A lower bound worked in full for HCCNH, (3e, 3o)

The model geometry is planar Cs, with these bond lengths in Å: C1–N 1.26; C1–C2 1.26; N–H1 1.06; C2–H2 1.07. Angles: N–C1–C2 180°, C1–C2–H2 180°, H1–N–C1 115°. H is the Coulomb Hamiltonian of 3 electrons in the 3 natural orbitals of a ²A″ CASSCF/cc-pVDZ solution, with 9 inner orbitals (9 a′) kept full.

Orbitals (Cs labels; main atomic weights):
1 (a″): π(C1–N, C1–C2); C1 2p 49%, N 2p 35%
2 (a″): nonbonding π; C2 2p 55%, N 2p 43%
3 (a″): π*(C1–N, C1–C2); C1 2p 49%, C2 2p 27%

With E_pq = Σ_σ a†_pσ a_qσ, and leaving out the constant energy of the nuclei and inner orbitals, H = Σ h_pq E_pq + ½ Σ (pq|rs)(E_pq E_rs − δ_qr E_ps). The integrals below, rounded to whole millihartrees (mEh), define this finite model, whose lower bounds say nothing about the continuum. Those not related to them by permutation symmetry are zero.
h₁₁ = −1262, h₂₂ = −1009, h₃₃ = −778, h₁₂ = −52, h₁₃ = 55, h₂₃ = −80
(11|11) = 444, (22|22) = 410, (33|33) = 462, (11|22) = 383, (11|33) = 442, (22|33) = 399
(12|12) = 121, (13|13) = 97, (23|23) = 115
(11|12) = 35, (11|13) = −38, (11|23) = 52, (12|13) = 32, (12|22) = 3, (12|23) = 107, (12|33) = 14, (13|22) = 36, (13|23) = 9, (13|33) = −34, (22|23) = 3, (23|33) = 32

Enclose its lowest doublet energy E by a trial state and a certificate short enough to check.

Energy bounds are rounded outwards (lower ones down, upper ones up), and floors on eigenvalues and the certificate's constant are rounded down. Gaps come from the printed energies.

The determinant Φ with occupations |210⟩ has E₀ = 2h₁₁ + h₂₂ + (11|11) + 2(11|22) − (12|12) = −2444. These orthogonal functions have its spin:
E₃₂E₂₁Φ, with squared norm 2 and coupling to Φ h₁₃ + (11|13) + (12|23) + (13|22) = 160
E₃₁²Φ/2, with coupling to Φ (13|13) = 97, lies −2h₁₁ + 2h₃₃ − (11|11) + (33|33) − 2(11|22) + 2(22|33) + (12|12) − (23|23) = 1024 above it
E₂₁E₃₁Φ, with coupling to Φ (12|13) = 32
On Φ and these, H − E₀ has the lower triangle [0; 160, 1250; 97, −157, 1024; 32, 53, −45, 741]. The coefficients 1, −0.13, −0.11, −0.04 give E ≤ −2444 − 35.134/1.0475 ≤ −2477.54. Full CI, which is numerically exact, gives E ≤ −2484.550, so the correlation energy E₀ − E is 40.550 mEh.

On 3 electrons, H is a sum over pairs of K = (h + h′)/2 + v, where h and h′ act on the pair's two electrons and v is their repulsion. A doublet has on average 1.5 singlet and 1.5 triplet pairs. Each costs at least K's lowest eigenvalue for its spin (the D condition). The normalized pair 11 has 2×(−1262)/2 + 444 = −818.0, and 12 has (−1262 − 1009)/2 + 383 ± 121. Here are K's blocks, as rounded lower triangles, each with a floor on its eigenvalues that was proved by exact elimination.
Singlet 11, 12, 13, 22, 23, 33: [−818.0; 12.7, −631.5; −14.8, 44.0, −481.0; 121.0, −32.5, 151.3, −599.0; 45.3, 170.5, −3.0, −52.3, −379.5; 97.0, 12.7, −9.2, 115.0, −11.3, −316.0] ≥ −897.5
Triplet 12, 13, 23: [−873.5; −20.0, −675.0; 43.5, −21.0, −609.5] ≥ −881.8
So E ≥ −1.5×897.5 − 1.5×881.8 ≥ −2669.0, a gap of 455% of the correlation energy.

Holes give the Q condition. The full shell has the Fock elements F₁₁ = −1262 + 444 + 2×383 − 121 + 2×442 − 97 = 614, F₂₂ = −1009 + 410 + 2×383 − 121 + 2×399 − 115 = 729, F₃₃ = −778 + 462 + 2×442 − 97 + 2×399 − 115 = 1154, F₁₂ = 5, F₁₃ = −52 and F₂₃ = 27, and the energy tr(h + F) = −552. Its 3 holes have −F for h and the same repulsion, and form 1.5 singlet and 1.5 triplet pairs.
Singlet 11, 12, 13, 22, 23, 33: [−170.0; 46.0, −167.5; −17.0, 70.5, −345.0; 121.0, 0.7, 151.3, −319.0; 45.3, 169.0, 20.5, −14.8, −427.5; 97.0, 12.7, −11.3, 115.0, 26.2, −692.0] ≥ −740.0
Triplet 12, 13, 23: [−409.5; 6.5, −539.0; 45.0, 2.5, −657.5] ≥ −665.5
So E ≥ −552 − 1.5×740.0 − 1.5×665.5 ≥ −2660.3, a gap of 433%.

Subtracting squares first does better. Let γ_pq = ⟨E_pq⟩ and Γ_pq,rs = Σ_στ ⟨a†_pσ a†_qτ a_sτ a_rσ⟩ = Γ_qp,sr = Γ_rs,pq in a real state, so that ⟨H⟩ = Σ h_pq γ_pq + ½ Σ (pr|qs) Γ_pq,rs. ‖B‖² is ⟨B†B⟩ summed over any spin components, and P†_pq = a†_p↑a†_q↓ + a†_q↑a†_p↓ (one term if p = q).
s₁ = ‖P†₁₂ + 0.29P†₁₃ + 0.29P†₂₃‖² = 2.3364 − 1.0841γ₁₁ − 1.0841γ₂₂ − 0.1682γ₃₃ − 0.1682γ₁₂ − 0.58γ₁₃ − 0.58γ₂₃ + Γ₁₂,₁₂ + Γ₁₂,₂₁ + 0.0841Γ₁₃,₁₃ + 0.0841Γ₁₃,₃₁ + 0.0841Γ₂₃,₂₃ + 0.0841Γ₂₃,₃₂ + 0.58Γ₁₂,₁₃ + 0.58Γ₁₂,₂₃ + 0.58Γ₁₂,₃₁ + 0.58Γ₁₂,₃₂ + 0.1682Γ₁₃,₂₃ + 0.1682Γ₁₃,₃₂
s₂ = ‖P†₂₂ + 0.44P†₁₁ + 0.08P†₃₃‖² = 1.2 − 0.1936γ₁₁ − γ₂₂ − 0.0064γ₃₃ + 0.0968Γ₁₁,₁₁ + 0.5Γ₂₂,₂₂ + 0.0032Γ₃₃,₃₃ + 0.44Γ₁₁,₂₂ + 0.0352Γ₁₁,₃₃ + 0.08Γ₂₂,₃₃
s₃ = ‖P†₁₁ + 0.25P†₁₂ + 0.18P†₃₃ + 0.14P†₂₃‖² = 1.1966 − 1.0625γ₁₁ − 0.0821γ₂₂ − 0.052γ₃₃ − 0.5γ₁₂ − 0.07γ₁₃ − 0.0504γ₂₃ + 0.5Γ₁₁,₁₁ + 0.0625Γ₁₂,₁₂ + 0.0625Γ₁₂,₂₁ + 0.0196Γ₂₃,₂₃ + 0.0196Γ₂₃,₃₂ + 0.0162Γ₃₃,₃₃ + 0.5Γ₁₁,₁₂ + 0.28Γ₁₁,₂₃ + 0.18Γ₁₁,₃₃ + 0.07Γ₁₂,₂₃ + 0.07Γ₁₂,₃₂ + 0.09Γ₁₂,₃₃ + 0.0504Γ₂₃,₃₃
s₄ = ‖P†₁₂ − 0.28P†₁₁ + 0.25P†₂₃ − 0.03P†₃₃‖² = 2.2043 − 1.0784γ₁₁ − 1.0625γ₂₂ − 0.0634γ₃₃ + 0.56γ₁₂ − 0.5γ₁₃ + 0.015γ₂₃ + 0.0392Γ₁₁,₁₁ + Γ₁₂,₁₂ + Γ₁₂,₂₁ + 0.0625Γ₂₃,₂₃ + 0.0625Γ₂₃,₃₂ + 0.00045Γ₃₃,₃₃ − 0.56Γ₁₁,₁₂ − 0.14Γ₁₁,₂₃ + 0.0084Γ₁₁,₃₃ + 0.5Γ₁₂,₂₃ + 0.5Γ₁₂,₃₂ − 0.06Γ₁₂,₃₃ − 0.015Γ₂₃,₃₃

In ⟨H⟩ − 118s₁ − 216.2s₂ − 174.4s₃ − 74.1s₄, these coefficients change:
constant: −2.3364×118 − 1.2×216.2 − 1.1966×174.4 − 2.2043×74.1 ≥ −907.17
γ₁₁: −1262 + 1.0841×118 + 0.1936×216.2 + 1.0625×174.4 + 1.0784×74.1 ≈ −827.01
γ₂₂: −1009 + 1.0841×118 + 216.2 + 0.0821×174.4 + 1.0625×74.1 ≈ −571.83
γ₃₃: −778 + 0.1682×118 + 0.0064×216.2 + 0.052×174.4 + 0.0634×74.1 ≈ −743
γ₁₂: −104 + 0.1682×118 + 0.5×174.4 − 0.56×74.1 ≈ −38.45
γ₁₃: 110 + 0.58×118 + 0.07×174.4 + 0.5×74.1 ≈ 227.7
γ₂₃: −160 + 0.58×118 + 0.0504×174.4 − 0.015×74.1 ≈ −83.88
Γ₁₁,₁₁: 222 − 0.0968×216.2 − 0.5×174.4 − 0.0392×74.1 ≈ 110.97
Γ₁₂,₁₂: 383 − 118 − 0.0625×174.4 − 74.1 = 180
Γ₁₂,₂₁: 121 − 118 − 0.0625×174.4 − 74.1 = −82
Γ₁₃,₁₃: 442 − 0.0841×118 ≈ 432.08
Γ₁₃,₃₁: 97 − 0.0841×118 ≈ 87.08
Γ₂₂,₂₂: 205 − 0.5×216.2 = 96.9
Γ₂₃,₂₃: 399 − 0.0841×118 − 0.0196×174.4 − 0.0625×74.1 ≈ 381.03
Γ₂₃,₃₂: 115 − 0.0841×118 − 0.0196×174.4 − 0.0625×74.1 ≈ 97.03
Γ₃₃,₃₃: 231 − 0.0032×216.2 − 0.0162×174.4 − 0.00045×74.1 ≈ 227.45
Γ₁₁,₁₂: 70 − 0.5×174.4 + 0.56×74.1 ≈ 24.3
Γ₁₁,₂₂: 121 − 0.44×216.2 ≈ 25.87
Γ₁₁,₂₃: 64 − 0.28×174.4 + 0.14×74.1 ≈ 25.54
Γ₁₁,₃₃: 97 − 0.0352×216.2 − 0.18×174.4 − 0.0084×74.1 ≈ 57.38
Γ₁₂,₁₃: 104 − 0.58×118 = 35.56
Γ₁₂,₂₃: 214 − 0.58×118 − 0.07×174.4 − 0.5×74.1 ≈ 96.3
Γ₁₂,₃₁: 64 − 0.58×118 = −4.44
Γ₁₂,₃₂: 72 − 0.58×118 − 0.07×174.4 − 0.5×74.1 ≈ −45.7
Γ₁₂,₃₃: 18 − 0.09×174.4 + 0.06×74.1 = 6.75
Γ₁₃,₂₃: 28 − 0.1682×118 ≈ 8.15
Γ₁₃,₃₂: 18 − 0.1682×118 ≈ −1.85
Γ₂₂,₃₃: 115 − 0.08×216.2 ≈ 97.7
Γ₂₃,₃₃: 64 − 0.0504×174.4 + 0.015×74.1 ≈ 56.32
Sharing each, unrounded, among its equal moments gives new integrals, and a new K.
Singlet 11, 12, 13, 22, 23, 33: [−605.08; 3.59, −601.42; 26.76, −5.41, −265.85; 25.87, −9.35, 151.32, −378.03; 18.06, 82.23, −6.46, −25.41, −179.36; 57.38, 4.77, 32.42, 97.70, 10.17, −288.10] ≥ −617.04
Triplet 12, 13, 23: [−437.42; −0.97, −440.01; 14.08, −4.61, −373.41] ≥ −440.39
So E ≥ −907.17 − 1.5×617.04 − 1.5×440.39 ≥ −2493.32, a gap of 22%, and with the short trial state −2493.32 ≤ E ≤ −2477.54.

What each square buys, with the weights optimized afresh each time:
square | E ≥ with those up to it | E ≥ with all but it
s₁ | −2567.2 | −2519.0
s₂ | −2515.0 | −2543.8
s₃ | −2498.0 | −2515.0
s₄ | −2493.3 | −2498.0

A semidefinite program over all squares of aa, a†a† and a†a (DQG) certifies −2485.983 (a gap of 3.5%, in 0.04 s). Adding T1 and T2′, the sums of two squares of cubic operators whose three-electron terms cancel, gives −2484.551 (exact but for rounding).